Moment hierarchy for the spin-1 Heisenberg model on the J₁–J₂ kagome lattice, J = (1, 0.8)

Spins 1 sit on the infinite J₁–J₂ kagome lattice. Its 2D cell has three sites (A1 to A3), and A2(1,−1) is A2 shifted by (1,−1) cells. Each cell's twelve bonds form two symmetry classes:
class 1, J₁ = 1: A1–A2, A1–A2(1,−1), A1–A3, A1–A3(0,−1), A2–A3, A2–A3(−1,0) (first neighbours, making a connected net)
class 2, J₂ = 0.8: A1–A2(1,0), A1–A2(0,−1), A1–A3(−1,0), A1–A3(1,−1), A2–A3(0,−1), A2–A3(−1,1) (second neighbours, making separate nets)
H = Σ J Sᵢ·Sⱼ counts each bond once, with ħ = 1. Bound the ground-state energy per site, e.

Bounds and proved ranges are rounded outwards (lower ends down, upper ends up), and a tiny safety margin can shift even round values. Gaps and percentages come from the printed numbers.

Let c₁, c₂ be the means of ⟨S·S⟩ over each class. Then e = 2c₁ + 1.6 c₂. Adding angular momenta shows 3c₂ ≥ −3 on a triangle (A1, A2(1,0), A3(1,−1)) and 2c₁ + c₂ ≥ −3 on a triangle (A1, A3, A2(1,0)). Multiplying by 0.2 and 1 and summing gives e ≥ −3.6000.

Any state bounds e from above. These repeat a unit along the given cell vectors, perhaps with commuting or disjoint gates on top, so that interval arithmetic can evaluate them on the infinite lattice.
optimized unit | repeated by | e ≤
three unentangled spins | (1,0) (0,1) | −1.8 + 10⁻⁶
three spins with 12 commuting gates exp(−iθSᶻSᶻ), one a bond, in local axes | (1,0) (0,1) | −2.0321
one 10-site and one 8-site cluster | (3,−3) (1,1) | −1.9593
one 10-site and one 8-site cluster joined by six 3-site gates | (3,−3) (1,1) | −2.0206

The matrix ⟨P†Q⟩ over any list of operators is positive semidefinite in every state. A ground state averaged over symmetries keeps its energy, so entries can be equated under translations and 12 point operations, and many vanish or coincide by spin symmetries and time reversal. Optimizing over the remaining entries, or moments, is a semidefinite program, whose dual certificate is verified in interval arithmetic. The list is centred on A1, with 1 included, and reach is the sum of an operator's sites' distances from the centre, in bonds. For example, with A1, A2, A2(1,0) as sites 0 to 2, the matrix's real part, summed over components, includes
P \ Q | S₀ | S₁ | S₂ | iS₀×S₁ | iS₀×S₂
S₀ | 2 | c₁ | c₂ | −c₁ | −c₂
S₁ | c₁ | 2 | ⟨S₁·S₂⟩ | c₁ | 0
S₂ | c₂ | ⟨S₁·S₂⟩ | 2 | 0 | c₂
iS₀×S₁ | −c₁ | c₁ | 0 | 4 − c₁ − ⟨(S₀·S₁)²⟩ | 2⟨S₁·S₂⟩ − Re⟨(S₀·S₁)(S₀·S₂)⟩
iS₀×S₂ | −c₂ | 0 | c₂ | 2⟨S₁·S₂⟩ − Re⟨(S₀·S₁)(S₀·S₂)⟩ | 4 − c₂ − ⟨(S₀·S₂)²⟩

rung | operators added (how many) | moments | e ≥ | relative gap to −2.0321 | uncertified c₁, c₂ | seconds
1 | Sᵢ to reach 1 (9) | 7 | −3.6001 | 77% | −1.00, −1.00 | <0.1
2 | Sᵢ to reach 2 (31) | 24 | −3.6001 | 77% | −1.00, −1.00 | <0.1
3 | Sᵢ·Sⱼ on bonds to reach 3 (54) | 144 | −3.6001 | 77% | −1.00, −1.00 | <0.1
4 | Sᵢ×Sⱼ on bonds to reach 3 (54) | 347 | −2.3363 | 15% | −0.65, −0.64 | 0.1
5 | rank-2 SᵢSⱼ on bonds to reach 3 (54) | 347 | −2.3363 | 15% | −0.65, −0.64 | 0.2
6 | products of spins two steps apart to reach 2 (120) | 1033 | −2.2047 | 8.5% | −0.62, −0.61 | 1
7 | three-spin products to reach 2 (112) | 1278 | −2.1921 | 7.9% | −0.61, −0.60 | 2
8 | Sᵢ to reach 6 (257); Sᵢ·Sⱼ on bonds to reach 5 (158); products of spins two steps apart to reach 3 (336) | 6944 | −2.1685 | 6.7% | −0.61, −0.60 | 95
Rank 2 is the symmetric traceless part of the tensor product, and pairs two steps apart get all three products. Three-spin products live on connected triples, as Sᵢ(Sⱼ·Sₖ) and Sᵢ·(Sⱼ×Sₖ).

Starting from rung 7's −2.1921, each group of operators is either dropped or extended by one shell, and the extensions' gains were used to choose rung 8:
operators | e ≥ if dropped | next reach (how many) | moments | e ≥ if extended
Sᵢ | −2.2749 | 3 (67) | 1676 | −2.1838
Sᵢ·Sⱼ on bonds | −2.2195 | 4 (90) | 1494 | −2.1914
Sᵢ×Sⱼ on bonds | −2.2509 | 4 (90) | 1709 | −2.1910
rank-2 SᵢSⱼ on bonds | −2.1921 | 4 (90) | 1925 | −2.1921
products of spins two steps apart | −2.2411 | 3 (336) | 2642 | −2.1834
three-spin products | −2.2047 | not run | – | –
Dropping Sᵢ costs most, 0.0828 or 52% of that rung's gap. Of the extensions that were run, that of products of spins two steps apart gains most, 0.0087 or 5.4% of that rung's gap.

Rung 8 raises the −3.6000 worked out above to −2.1685, with a separate certificate that isn't printed. So −2.1685 ≤ e ≤ −2.0321, which is 0.2321 to 0.3685 below the unentangled state's −1.8. Diagonalizing 12 sites with periods (2,0) (0,2) gives an uncertified −2.2533, which the lower bound rules out for the infinite lattice. Minimizing and maximizing a mean under rung 7 and e ≤ −2.0321 bounds it too.
symmetry-averaged mean | rung 8, uncertified | best trial state | proved range
c₁ | −0.607 | −0.577 | −0.709 to −0.441
c₂ | −0.596 | −0.549 | −0.718 to −0.384
S·S on A1–A1(1,0) (2 steps) | 0.897 | not run | ≥ 0.581
S·S on A1–A1(0,1) (2 steps) | 0.855 | not run | ≥ 0.377
S·S on A1–A1(1,−2) (3 steps) | 0.740 | not run | ≥ −0.794
S·S on A1–A2(2,0) (3 steps) | −0.437 | not run | −0.690 to 0.055
S·S on A1–A3(0,2) (4 steps) | −0.353 | not run | not run

At other values of J₂, rung 7 and a state with commuting gates, its repeating unit and angles chosen afresh for each row, give these bounds, beside the rung's uncertified means:
J₂ | e ≥ | e ≤ | relative gap | c₁ | c₂ | S·S on A1–A1(1,0)
0.2 | −1.5725 | −1.4233 | 10% | −0.72 | −0.34 | 0.66
0.4 | −1.7451 | −1.6123 | 8.2% | −0.67 | −0.50 | 0.85
0.6 | −1.9583 | −1.8168 | 7.8% | −0.64 | −0.56 | 0.90
1 | −2.4387 | −2.2551 | 8.1% | −0.59 | −0.63 | 0.92
1.2 | −2.6944 | −2.4839 | 8.5% | −0.57 | −0.65 | 0.91
1.6 | −3.2246 | −2.9531 | 9.2% | −0.53 | −0.68 | 0.88